Cutting a 16-site piece of the square lattice into fragments: lower bounds in the extended Hubbard model

The sites, with one orbital each, lie on a square grid:

 1   2           3   4
 5   6   7   8   9  10
    11  12  13  14
        15  16

The 21 nearest-neighbour bonds are 1–2, 3–4, 5–6–7–8–9–10, 11–12–13–14, 15–16, 1–5, 2–6, 3–9, 4–10, 6–11, 7–12, 8–13, 9–14, 12–15 and 13–16. The Hamiltonian is H = −t Σ hᵢⱼ + U Σ nᵢ↑nᵢ↓ + V Σ (nᵢ − 1)(nⱼ − 1), where hᵢⱼ = Σσ (c†ᵢσ cⱼσ + h.c.) hops along a bond. Here t = 1, U = 6 and V = 2 on the bonds, so energies are in units of t.

We bound E₀, the lowest energy of this finite lattice model with 15 electrons, using interacting pieces of at most six sites.

Bounds are rounded outwards (lower ones down, upper ones up, after a tiny safety margin that can shift even round values). Gaps and percentages come from the printed numbers.

From above, the best determinant found gives −9.691 and a matrix-product state of bond dimension 200 gives E₀ ≤ −11.438, with a hopping energy of −16.4. For a lower bound, put xᵢ = nᵢ − 1 and qᵢ = xᵢ²/2. Since Σxᵢ = −1, the on-site terms equal 6Σqᵢ − 3, and any multiple μ(Σxᵢ + 1) can be subtracted. If H is cut into pieces, E₀ is at least the sum of their lowest eigenvalues, each taken over all electron numbers N and spins S (Anderson's bound).

Start with the bonds. Each term is shared equally among those of the 21 pieces that contain it. Here μ = −3.6, which leaves a constant of 0.6. Like pieces share a row.

piece | how many | N, S | energy ≥
−h₁₂ + 3(q₁ + q₂) + 1.8(x₁ + x₂) + 2x₁x₂ | 5 | 2, 0 | −1.5616
−h₂₆ + 3q₂ + 1.5q₆ + 1.8x₂ + 0.9x₆ + 2x₂x₆ | 10 | 2, 0 | −2.0517
−h₆₇ + 1.5q₆ + 2q₇ + 0.9x₆ + 1.2x₇ + 2x₆x₇ | 4 | 2, 0 | −2.1542
−h₇₈ + 2(q₇ + q₈) + 1.2(x₇ + x₈) + 2x₇x₈ | 1 | 2, 0 | −2.0001
−h₁₂,₁₃ + 1.5(q₁₂ + q₁₃) + 0.9(x₁₂ + x₁₃) + 2x₁₂x₁₃ | 1 | 2, 0 | −2.2656

So E₀ ≥ 0.6 − 5×1.5616 − 10×2.0517 − 4×2.1542 − 2.0001 − 2.2656 = −40.6075. The pieces' ground states disagree: ⟨q₂⟩ is 0.189 in {1, 2} but 0.274 in {2, 6} (the symmetry-averaged trial state has 0.078). Moving a little of a term to the piece where it contributes the higher energy raises the sum.

The next table tunes the shares, then adds a free-electron piece that spans the whole graph (its minimum is −Σ|one-electron levels|), and then lets overlapping pieces trade terms Sᵢ·Sⱼ, xᵢxⱼ and longer hops that cancel in the sum. Each entry has its own tuned μ.

pieces | how many | sites in each | equal | tuned | free piece | trades | gap/hopping energy | seconds
bonds | 21 | 2 | −40.61 | −38.51 | −20.64 | −20.64 | 56% | 1.2
stars (a site and its neighbours) | 16 | 3–5 | −20.97 | −16.60 | −16.37 | −15.93 | 27% | 3.0
connected triples | 40 | 3 | −25.63 | −22.33 | −18.28 | −17.97 | 40% | 3.8
squares | 6 | 4 | −17.99 | −15.86 | −15.33 | −15.29 | 23% | 1.1
connected sets of four | 72 | 4 | −25.10 | −15.08 | −15.07 | −14.69 | 20% | 35
fused squares (joined in pairs where they share a bond) | 5 | 4–6 | −17.24 | −14.43 | −14.42 | −14.32 | 18% | 7.5

For the fused squares, the three steps remove 48%, 0.2% and 2% of the equal shares' gap.

Here is a whole certificate on the fused squares, with the shares from the column “tuned” rounded. Here μ = −1.8, which leaves a constant of −1.2. Copies are images under the symmetries of H. A piece's slack is its mean in the symmetry-averaged trial state less its bound.

piece | copies | N, S | energy ≥ | slack
−(h₁₂ + h₁₅ + h₂₆ + h₅₆) + 6(q₁ + q₂ + q₅) + 1.9q₆ + 1.8(x₁ + x₂ + x₅) + x₆ + 2(x₁x₂ + x₁x₅ + x₂x₆ + x₅x₆) | 2 | 4, 0 | −2.491 | 0.358
−(h₆₇ + h₆,₁₁ + h₁₁,₁₂) − 0.5h₇₈ − 0.9h₇,₁₂ + 4.1q₆ + 4.6q₇ + 1.1q₈ + 6q₁₁ + 3q₁₂ + 0.2q₁₃ + 0.8x₆ + 1.2x₇ + 0.5x₈ + 1.8x₁₁ + 1.1x₁₂ + 2(x₆x₇ + x₆x₁₁ + x₁₁x₁₂) + x₇x₈ + 1.5x₇x₁₂ + 0.1x₈x₁₃ + 0.3x₁₂x₁₃ | 2 | 6, 0 or 6, 1 | −2.805 | 0.739
−0.1(h₇,₁₂ + h₈,₁₃) − (h₁₂,₁₃ + h₁₂,₁₅ + h₁₃,₁₆ + h₁₅,₁₆) + 0.3(q₇ + q₈) + 2.8(q₁₂ + q₁₃) + 6(q₁₅ + q₁₆) + 0.1(x₇ + x₈) + 0.7(x₁₂ + x₁₃) + 1.8(x₁₅ + x₁₆) + 0.4(x₇x₁₂ + x₈x₁₃) + 1.4x₁₂x₁₃ + 2(x₁₂x₁₅ + x₁₃x₁₆ + x₁₅x₁₆) | 1 | 6, 0 | −2.700 | 0.859

So E₀ ≥ −1.2 − 2×2.491 − 2×2.805 − 2.700 = −14.492. The slacks of all copies add up to 3.053, which is this certificate's gap up to rounding, and 48% of that lies in the piece on {6, 7, 8, 11, 12, 13} and its image. The best entry in the table of all the cuts gives −14.32 ≤ E₀ ≤ −11.438.